Temple's bound by hand for the lowest Pᵉ level of charges −3, −1, +6 with masses 2, 1, ∞

Particles 1, 2 and 3 have charges −3, −1, +6 and masses 2, 1, ∞, and move in continuous space. With ħ = 1,
H = p₁²/4 + p₂²/2 − 18/r₁ − 6/r₂ + 3/r₁₂,
where r₁ and r₂ are measured from particle 3.
The Pᵉ sector has L = 1 and even parity. It has no s orbitals, so its continuum starts at E∞ = −81, the 2p energy of the pair (1, 3). Enclose its lowest level E₁ with a single exponential, relative to the binding energy B = E∞ − E₁.

Bounds are rounded outwards (lower ones down, upper ones up). Gaps and the final percentages come from the printed numbers.

The next level. Removing the positive term 3/r₁₂ lowers the first levels to −85.5 (2p2p), −83 (2p3p), −82.125 (2p4p) and −81.72 (2p5p). On 2p2p, 2p3p and 2p4p, r₁₂ has the matrix D ≈ [0.84699, −0.29162, −0.12154; −0.29162, 2.0894, −0.62503; −0.12154, −0.62503, 3.8368], and by Cauchy–Schwarz 1/r₁₂ is at least the operator that is D⁻¹ on them and 0 elsewhere (Bazley's projection). Adding 3D⁻¹ to their energies gives [−81.7233, 0.5917, 0.2160; 0.5917, −81.3979, 0.2797; 0.2160, 0.2797, −81.2907], with eigenvalues −82.1743, −81.5118 and −80.7258. 2p5p and the higher states stay put, so, rounding down, E₂ ≥ −81.72. With no level in between, (H − E₁)(H + 81.72) ≥ 0, which is Temple's E₁ ≥ ⟨H⟩ − σ²/(−81.72 − ⟨H⟩) for a state with ⟨H⟩ < −81.72 and variance σ².

An uncorrelated function. Take φ = A exp(−18r₁ − 1.4r₂), with wⱼ = xⱼ + iyⱼ, A = w₁z₂ − z₁w₂ and θᵢ the angle at particle i:
Hφ/φ = −81.98 − 3.2/r₂ + 3/r₁₂.
Here ⟨1/r₂⟩ = 0.7 and ⟨1/r₁₂⟩ ≈ 0.69588, so ⟨H⟩ ≈ −81.9800 − 2.2400 + 2.0876 = −82.1324, which rounds up to −82.132. Also ⟨1/r₁₂²⟩ ≈ 0.64238, ⟨1/r₂²⟩ = 49/75 and ⟨1/(r₂r₁₂)⟩ ≈ 0.64379. The covariances of 1/r₂ and 1/r₁₂ are
[0.16333, 0.15667; 0.15667, 0.15813].
Weighted by the coefficients in Hφ/φ, the diagonal gives 1.6725 + 1.4232 and the cross terms −3.0081, so σ² ≈ 0.0876. Subtracting 0.0876/0.412 gives −82.345 ≤ E₁ ≤ −82.132.

A correlated function. Take φ = A exp(−18r₁ − 1.4r₂ + 0.05r₁₂):
Hφ/φ ≈ −81.9819 − 3.2/r₂ + 2.85/r₁₂ + 0.45 cos θ₁ + 0.07 cos θ₂.
Here ⟨1/r₂⟩ ≈ 0.675137, ⟨1/r₁₂⟩ ≈ 0.671165, ⟨cos θ₁⟩ ≈ 0.0773517 and ⟨cos θ₂⟩ ≈ 0.994522, so ⟨H⟩ ≈ −81.9819 − 2.1604 + 1.9128 + 0.0348 + 0.0696 = −82.1251, which rounds up to −82.125. The covariances of 1/r₂, 1/r₁₂, cos θ₁ and cos θ₂ are
[0.152046, 0.146054, 0.0162282, −0.00328194; 0.146054, 0.147175, −2.48241e-4, −0.00319167; 0.0162282, −2.48241e-4, 0.199082, −3.54630e-4; −0.00328194, −0.00319167, −3.54630e-4, 1.93790e-4].
Weighted by the coefficients in Hφ/φ, the diagonal gives 1.5570 + 1.1954 + 0.0403 + 0.0000009 and the cross terms −2.7112, so σ² ≈ 0.0815. Subtracting 0.0815/0.405 gives −82.327 ≤ E₁ ≤ −82.125.

For scale, a separate calculation with 111 Hylleraas terms gives −82.1419955 ≤ E₁ ≤ −82.1419872, whose upper end gives B ≈ 1.14. These are several choices of exp(−αr₁ − βr₂ + γr₁₂), some tuned on a coarse grid:
choice | α, β, γ | E₁ ≤ | σ² | E₁ ≥ | gap/B
hydrogenic | 18, 3, 0 | −81.112 | 5.96 | none, as ⟨H⟩ > −81.72 | –
tuned for ⟨H⟩ at γ = 0 | 18, 1.6, 0 | −82.138 | 0.1143 | −82.412 | 0.24
tuned for Temple at γ = 0 | 18, 1.4, 0 | −82.132 | 0.0876 | −82.345 | 0.19
tuned for ⟨H⟩ | 18, 1.6, 0.05 | −82.1408 | 0.0793 | −82.330 | 0.17
tuned for Temple | 18, 1.4, 0.05 | −82.125 | 0.0815 | −82.327 | 0.18
exact cusps | 18, 3, 1 | −81.803 | 15.7 | −271 | 170

One more term, ψ = (1 + t f) A exp(−18r₁ − 1.4r₂ + 0.05r₁₂), with t chosen for the lower bound:
f | t | E₁ ≤ | σ² | E₁ ≥ | gap/B
r₁₂ | −0.021 | −82.128 | 0.0723 | −82.306 | 0.16
r₁₂² | −0.0068 | −82.129 | 0.0661 | −82.291 | 0.14
r₁r₂ cos θ₃ | 0.015 | −82.125 | 0.06604 | −82.289 | 0.14
r₂ | −0.076 | −82.136 | 0.0760 | −82.319 | 0.16
(r₁₂ − r₂) | −0.021 | −82.125 | 0.0740 | −82.308 | 0.16
The table leaves out f = (r₁ − r₂)², r₁r₂, r₁ and r₂², each of which removes under 3% of the lower bound's error. For f = r₁r₂ cos θ₃, in Lehmann's form, E₁ ≥ −81.72 + ‖(H + 81.72)ψ‖²/⟨ψ|H + 81.72|ψ⟩ ≈ −81.72 − (0.2456 − 2.028t + 67.23t²)/(0.4051 + 0.02780t − 1.034t²), which at t = 0.015 is at least −82.289.

Measured from −82.1419872, that function's upper bound is 1.5% of B higher and its lower bound 13% lower, against 290% without repulsion. Bazley's small matrix itself gives E₁ ≥ −82.175, which is 2.9% lower, and so beats every Temple bound from these one- and two-term functions.